The bottom of a frustrated band on an infinite decorated chain of four sites per cell

The operator cᵢ† puts a particle on site i. H is the sum of h over all shifts of the site numbers by multiples of 4. Enclose the lowest one-particle energy E₀ for
  (a) h = (−c₁†c₃ − c₂†c₃ − c₂†c₇ − c₃†c₄ − c₃†c₆ + 2c₃†c₇ − c₄†c₇ + h.c.) + 2c₁†c₁ + 2c₂†c₂ + c₃†c₃ + 2c₄†c₄
  (b) h = (2c₁†c₃ − c₂†c₃ − 2c₂†c₇ + 2c₃†c₄ − c₃†c₆ − 2c₃†c₇ − c₄†c₇ + h.c.) + c₃†c₃ − c₄†c₄
  (c) h = (c₁†c₃ + 2c₂†c₃ − c₂†c₇ − c₃†c₄ − c₃†c₆ − c₃†c₇ + 2c₄†c₇ + h.c.) + c₂†c₂ + c₄†c₄
  (d) h = (−c₁†c₃ − 2c₂†c₃ − 2c₂†c₇ − 2c₃†c₄ + c₃†c₆ − c₃†c₇ − 2c₄†c₇ + h.c.) + c₂†c₂ + c₃†c₃

Bounds are rounded outwards (lower ones down, upper ones up). Percentages come from the rounded numbers as printed.

(a) For amplitudes that gain a phase z = exp(ik) per cell, H becomes
  [2, 0, −1, 0]
  [0, 2, −1 − z − z⁻¹, 0]
  [−1, −1 − z⁻¹ − z, 1 + 2z + 2z⁻¹, −1 − z⁻¹]
  [0, 0, −1 − z, 2]
Making every hopping negative can only lower E₀, as replacing ψ by |ψ| shows. The least ratio Hψ/ψ of any positive ψ is then a lower bound (Barta). With all hoppings negative and z = 1, (1, 3, 7, 2) goes to (−5, −15, −35, −10), so E₀ ≥ −5.

With the true signs, and x = cos k in [−1, 1], the leading minors of H + 3.4 are
  5.4
  29.16
  −21.6x² + 95.04x + 117.504 ≥ 0.864, least at x = −1
  −116.64x² + 454.896x + 576.2016 ≥ 4.6656, least at x = −1
The last is never negative and the others are positive, so by Sylvester's criterion E₀ ≥ −3.4. But det(H + 3.3) = −112.36x² + 426.968x + 527.8111 is −11.5169 at x = −1, so a level lies below −3.3.

Hence −3.4 ≤ E₀ ≤ −3.3, a gap of 2.0% of the upper bound's depth below the spectrum's mean (at 7/4). Numerically (uncertified) E₀ ≈ −3.3723, so the upper bound has 72% of the slack.

(b) Now H(z) is
  [0, 0, 2, 0]
  [0, 0, −1 − 2z − z⁻¹, 0]
  [2, −1 − 2z⁻¹ − z, 1 − 2z − 2z⁻¹, 2 − z⁻¹]
  [0, 0, 2 − z, −1]
With all hoppings negative and z = 1, (3, 5, 9, 5) goes to (−18, −36, −68, −32), so E₀ ≥ −68/9 ≥ −7.56.

With the true signs, the leading minors of H + 6.4 are
  6.4
  40.96
  −51.2x² − 202.24x + 264.704 ≥ 11.264, least at x = 1
  −276.48x² − 928.256x + 1224.6016 ≥ 19.8656, least at x = 1
So E₀ ≥ −6.4. But det(H + 6.3) = −267.12x² − 883.008x + 1136.8161 is −13.3119 at x = 1, so a level lies below −6.3.

Hence −6.4 ≤ E₀ ≤ −6.3, a gap of 1.6% of the upper bound's depth below the spectrum's mean (at 0). Numerically E₀ ≈ −6.3412, so the lower bound has 59% of the slack.

(c) Now H(z) is
  [0, 0, 1, 0]
  [0, 1, 2 − z − z⁻¹, 0]
  [1, 2 − z⁻¹ − z, −z − z⁻¹, −1 + 2z⁻¹]
  [0, 0, −1 + 2z, 1]
With all hoppings negative and z = 1, (2, 4, 7, 3) goes to (−7, −24, −41, −18), so E₀ ≥ −6.

With the true signs, the leading minors of H + 3.7 are
  3.7
  17.39
  −14.8x² − 5.18x + 44.843 ≥ 24.863, least at x = 1
  −69.56x² + 45.214x + 123.8121 ≥ 9.0381, least at x = −1
So E₀ ≥ −3.7. But det(H + 3.6) = −66.24x² + 46.368x + 104.0336 is −8.5744 at x = −1, so a level lies below −3.6.

Hence −3.7 ≤ E₀ ≤ −3.6, a gap of 2.4% of the upper bound's depth below the spectrum's mean (at 1/2). Numerically E₀ ≈ −3.6501, so the upper bound has 50% of the slack.

(d) Now H(z) is
  [0, 0, −1, 0]
  [0, 1, −2 − 2z + z⁻¹, 0]
  [−1, −2 − 2z⁻¹ + z, 1 − z − z⁻¹, −2 − 2z⁻¹]
  [0, 0, −2 − 2z, 0]
With all hoppings negative and z = 1, (1, 5, 7, 4) goes to (−7, −30, −49, −28), so E₀ ≥ −7.

With the true signs, the leading minors of H + 5.5 are
  5.5
  35.75
  44x² − 93.5x + 154.375 ≥ 104.875, least at x = 1
  242x² − 800.25x + 563.0625 ≥ 4.8125, least at x = 1
So E₀ ≥ −5.5. But det(H + 5.4) = 233.28x² − 766.368x + 504.2736 is −28.8144 at x = 1, so a level lies below −5.4.

Hence −5.5 ≤ E₀ ≤ −5.4, a gap of 1.7% of the upper bound's depth below the spectrum's mean (at 1/2). Numerically E₀ ≈ −5.4862, so the upper bound has 86% of the slack.